Charge transfer with four strictly correlated electrons on 7 sites of a simple cubic lattice

A finite lattice model has four electrons, at most two per site. The sites are A (1,0,0), B (0,0,1), C (1,0,1), D (2,0,1), E (0,1,1), F (1,1,1), G (2,1,1). The Coulomb pair energy 100/r is rounded to w = 100, 71, 58, 50, 45 at squared distances r² = 1, 2, 3, 4, 5. A pair on one site has w = 200. For 0 ≤ x ≤ 0.6 the mean occupations are ρ = A 0.2, B 0.1 + x, C 0.6 − x, D 0.1 + x, E 0.5, F 2 − x, G 0.5. A plan is a mixture of configurations (lists of occupied sites) with these means, and V(x) is the least mean repulsion of any plan.

The pair energies are
    A   B   C   D   E   F   G
A 200  71 100  71  58  71  58
B     200 100  50 100  71  45
C         200 100  71 100  71
D             200  45  71 100
E                 200 100  50
F                     200 100
G                         200

Lower bounds. For a potential u on the sites, let c be the least of repulsion minus summed u over the 161 configurations. Averaging over a plan gives V(x) ≥ c + Σ u_i ρ_i(x), a line of slope u_B + u_D − u_C − u_F. Each u below is optimal at the stated x, and a configuration that attains c is in brackets.
1. At x = 0, u = (13, 0, 84, 0, 53, 232, 53) has c = 600 − 530 = 70 (AEFF) and Σuρ = 570 − 316x, so V ≥ 640 − 316x.
2. At x = 0.6, u = (0, 29, 55, 29, 58, 155, 58) has c = 437 − 271 = 166 (AEFG) and Σuρ = 406.8 − 152x, so V ≥ 572.8 − 152x.
3. Lines 1 and 2 cross at x ≈ 0.41, where u = (0, 29, 55, 29, 82, 203, 82) has c = 437 − 367 = 70 (AEFG) and Σuρ = 526.8 − 200x, so V ≥ 596.8 − 200x.
4. Lines 1 and 3 cross at x ≈ 0.37, where u = (13, 0, 68, 0, 53, 216, 53) has c = 600 − 498 = 102 (AEFF) and Σuρ = 528.4 − 284x, so V ≥ 630.4 − 284x.

Upper bounds. At both ends, and wherever the highest line changes, a plan attains it:
x = 0: 0.4 CFFG + 0.2 AEFF + 0.2 CEFF + 0.1 BFFG + 0.1 DEFF costs 0.4·671 + 0.2·600 + 0.2·671 + 0.1·587 + 0.1·587 = 640.
Lines 1 and 4, x = 9.6/32 = 0.3: 0.3 BDFF + 0.3 CEFG + 0.1 AEFF + 0.1 AFFG + 0.1 BFFG + 0.1 DEFF costs 0.3·534 + 0.3·492 + 0.1·600 + 0.1·600 + 0.1·587 + 0.1·587 = 545.2.
Lines 4 and 3, x = 33.6/84 = 0.4: 0.4 BDFF + 0.2 AEFG + 0.2 CEFG + 0.1 BFFG + 0.1 DEFF costs 0.4·534 + 0.2·437 + 0.2·492 + 0.1·587 + 0.1·587 = 516.8.
Lines 3 and 2, x = 24/48 = 0.5: 0.5 BDFF + 0.2 AEFG + 0.1 BEFG + 0.1 CEFG + 0.1 DEFG costs 0.5·534 + 0.2·437 + 0.1·466 + 0.1·492 + 0.1·466 = 496.8.
x = 0.6: 0.4 BDFF + 0.2 AEFG + 0.1 BDEF + 0.1 BDFG + 0.1 BEFG + 0.1 DEFG costs 0.4·534 + 0.2·437 + 0.1·437 + 0.1·437 + 0.1·466 + 0.1·466 = 481.6.
Mixing neighbouring plans attains it in between, so V is exact throughout. Its greatest sag below its end-to-end chord is 17.6, and relative to that the largest gap was 25% with 2 lines and 13% with 3.

At a kink two potentials are optimal, so their difference stops a combination of counts n from fluctuating:
x | slope | in every optimal plan
0.3 | −316 → −284 | n(CF) = 2
0.4 | −284 → −200 | n(ACF) = 2
0.5 | −200 → −152 | 2n(F) + n(EG) = 4
For any bias b between −284 and −200, V(x) − bx is least at x = 0.4.